Weighted clusters for the SU(3) Heisenberg model on the stacked square-kagome lattice, J = (1, 1, 1, 1)

SU(3) spins, each with three colours, sit on the infinite stacked square-kagome lattice (identical layers directly above each other). Its 3D cell has six sites (A1, A2, B1 to B4), and B2(0,1,0) is B2 shifted by (0,1,0) cells. Each cell's 18 bonds form four symmetry classes:
class 1, J₁ = 1: A1–B1, A1–B2(0,1,0), A1–B3, A1–B4(0,1,0), A2–B1(−1,0,0), A2–B2(−1,0,0), A2–B3, A2–B4 (in a layer, making sheets)
class 2, J₂ = 1: B1–B2, B1–B3, B2–B4, B3–B4 (in a layer, making squares)
class 3, J₃ = 1: A1–A1(0,0,1), A2–A2(0,0,1) (between layers, making chains)
class 4, J₄ = 1: B1–B1(0,0,1), B2–B2(0,0,1), B3–B3(0,0,1), B4–B4(0,0,1) (between layers, making chains)
H = Σ J Pᵢⱼ counts each bond once. Pᵢⱼ swaps two sites' colours. Bound the ground-state energy per site, e.

Bounds are rounded outwards (lower ones down, upper ones up). Unless stated otherwise, gaps and percentages come from the printed numbers.

Let p₁, p₂, p₃, p₄ be the means of ⟨P⟩ over each class. Then e = (4/3)p₁ + (2/3)p₂ + (1/3)p₃ + (2/3)p₄. The contents of Young diagrams with at most three rows show 4p₁ + 2p₃ ≥ −2 on a six-arm star (A1, B1, B3, A1(0,0,1), A1(0,0,−1), B2(0,1,0), B4(0,1,0)) and 2p₁ + 2p₂ + 2p₄ ≥ −2 on a six-arm star (B1, A1, B2, B3, A2(1,0,0), B1(0,0,1), B1(0,0,−1)). Multiplying by 1/6 and 1/3 and summing gives e ≥ −1.0000.

Any state bounds e from above. These repeat a unit along the given cell vectors, perhaps with commuting or disjoint gates on top, so that interval arithmetic can evaluate them on the infinite lattice.
optimized unit | repeated by | e ≤
twelve unentangled spins | (1,0,0) (0,1,0) (0,0,2) | 10⁻⁶
one 10-site, one 8-site and one 6-site cluster | (1,1,0) (1,−1,0) (0,0,2) | −0.3927
one 10-site, one 8-site and one 6-site cluster joined by eight 3-site gates | (1,1,0) (1,−1,0) (0,0,2) | −0.5180

For Anderson's cluster bound, spread one cell's total couplings, 8 for p₁, 4 for p₂, 2 for p₃ and 4 for p₄, over the matching terms in a cluster, to make an operator W. Averaged over its symmetry copies, ⟨W⟩ = 6e in the ground state, so e ≥ λ/6 for its lowest eigenvalue λ. The weights can be tuned, and other terms added with weights that cancel over equivalent places, since neither changes that average. These are four of 24 clusters tried with tuned weights, each the best trade-off of bound and simplicity in its size range, except III, picked as a weaker contrast:
I, a class-3 bond with five of its ten neighbours: A1, A1(0,0,1), B1, B1(0,0,1), B3, B3(0,0,1), B2(0,1,0)
II, a class-1 bond with seven of its nine neighbours: A1, B1, B3, B2, A2(1,0,0), A1(0,0,1), A1(0,0,−1), B1(0,0,1), B1(0,0,−1)
III, a triangle with six of its twelve neighbours: A1, B1, B3, A1(0,0,1), A1(0,0,−1), B1(0,0,1), B1(0,0,−1), B3(0,0,1), B3(0,0,−1)
IV, a class-1 bond with its nine neighbours: A1, B1, B3, B2, A2(1,0,0), B2(0,1,0), A1(0,0,1), A1(0,0,−1), B1(0,0,1), B1(0,0,−1), B4(0,1,0)

The table has certified lower bounds on e, with the number of free weights in brackets. The gap is from a row's best bound to the best trial state's energy, relative to 1.5180, that state's depth below the infinite-temperature energy 1.
cluster | sites | bonds by class | equal weights | tuned weights | added pair terms | added three-site terms | gap | seconds
I | 7 | 5+2+1+2 | −1.6286 | −1.4732 (6) | −1.4669 (11) | −1.4520 (28) | 62% | 0.3
II | 9 | 6+2+2+2 | −1.4134 | −1.1124 (5) | −1.0838 (10) | −1.0728 (26) | 37% | 2
III | 9 | 6+3+2+4 | −1.8231 | −1.7798 (2) | −1.7798 (3) | −1.7798 (9) | 83% | 0.9
IV | 11 | 8+3+2+2 | −1.4288 | −0.9956 (8) | −0.9811 (17) | not run | 31% | 15
On IV, tuned weights close 48% of the gap from −1.4288 and added pair terms 1.6%. The 7 sites of I beat the 9 of III by 0.3278.

Number the sites of IV from 1 to 11. Each row's terms share its weight evenly.
for | terms | equal weight | mean in a ground state of that W | tuned weight
p₁ | 1–2 | 1 | 0.210 | 3.177
p₁ | 1–3 | 1 | −0.224 | 0.897
p₁ | 1–6 | 1 | −0.697 | 0.91
p₁ | 1–11 | 1 | −0.697 | 0.91
p₁ | 2–5 | 1 | −0.328 | 1.971
p₁ | 4–5 | 1 | −0.996 | 0.006
p₁ | 7–9, 8–10 | 2 | −0.815 | 0.129
p₂ | 2–3 | 4/3 | −0.292 | 2.026
p₂ | 2–4 | 4/3 | −0.418 | 1.971
p₂ | 6–11 | 4/3 | −1.000 | 0.003
p₃ | 1–7, 1–8 | 2 | −0.129 | 2
p₄ | 2–9, 2–10 | 4 | −0.419 | 4
Equal weights let p₁ be −0.996 on 4–5 but 0.210 on the equivalent 1–2. Tuning gives these two terms the weights 0.0060 and 3.2, and both means become −0.323 in a mixture of the tuned W's lowest states. For the Young diagrams [5,3,3], [4,4,3], [7,2,2], [6,3,2], [5,4,2], W's lowest levels are −5.9743, −5.9713, −5.9077, −5.8919, −5.8690, and no other sector goes below the least of them. With these rounded weights, interval Cholesky factorization proves W ≥ −5.9744, so e ≥ −0.9958. The table's −0.9956 comes from a separate certificate, with the weights tuned to seven decimals.

That optimum still tells apart operators that the lattice makes equivalent. Added terms equalize the sets (a), (b) and (c) in turn, each the best of up to four tried, using seven of the nine further free weights.
set | added terms | mean just before its turn | weight
(a) | P on 1–9, 1–10 | 0.687 | 0.491
(a) | P on 2–7, 2–8 | 0.641 | 0.191
(a) | P on 3–7, 3–8 | 0.279 | −0.36
(a) | P on 5–9, 5–10 | 0.355 | −0.038
(a) | P on 6–7, 6–8 | 0.259 | −0.139
(a) | P on 7–11, 8–11 | 0.259 | −0.145
(b) | P on 3–9, 3–10 | 0.388 | 0.042
(b) | P on 4–9, 4–10 | 0.210 | −0.042
(c) | P on 2–6 | 0.538 | 0.017
(c) | P on 3–11 | 0.395 | −0.017
The twelve earlier weights are now 3.006, 0.893, 0.865, 0.919, 1.962, −0.017, 0.372, 2.048, 1.98, −0.028, 2, 4. With this rounding, W ≥ −5.8878, so e ≥ −0.9813, a gain of 0.0145. With unrounded weights, the three steps bring 94%, 4% and 2% of the gain. The table's −0.9811 comes from a separate certificate, with all 17 free weights tuned to seven decimals.

The best lower bound is the table's entry for IV with added pair terms, whose certificate isn't printed. So −0.9811 ≤ e ≤ −0.5180, which is 0.5180 to 0.9811 below the unentangled state's 0.
uncertified mean | optimum of cluster IV | best trial state | difference × coefficient in e
p₁ | −0.3331 | −0.2638 | 0.0924
p₂ | −0.3814 | −0.3826 | −0.0008
p₃ | −0.3033 | 0.0318 | 0.1117
p₄ | −0.2724 | 0.1172 | 0.2597
The last column adds up to 0.4630, which differs from cluster IV's gap of 0.4631 owing to rounding.

Retuning cluster II, without added terms, at other values of J₄ gives these bounds, beside its uncertified means:
J₄ | e ≥ | p₁ | p₂ | p₃ | p₄
0.25 | −1.1206 | −0.60 | −0.37 | −0.33 | 0.20
0.5 | −1.0987 | −0.58 | −0.35 | −0.33 | 0.07
0.75 | −1.0964 | −0.56 | −0.32 | −0.34 | −0.04
1.25 | −1.1470 | −0.47 | −0.24 | −0.42 | −0.27
1.5 | −1.2041 | −0.36 | −0.18 | −0.53 | −0.43
2 | −1.3997 | −0.14 | −0.05 | −0.73 | −0.70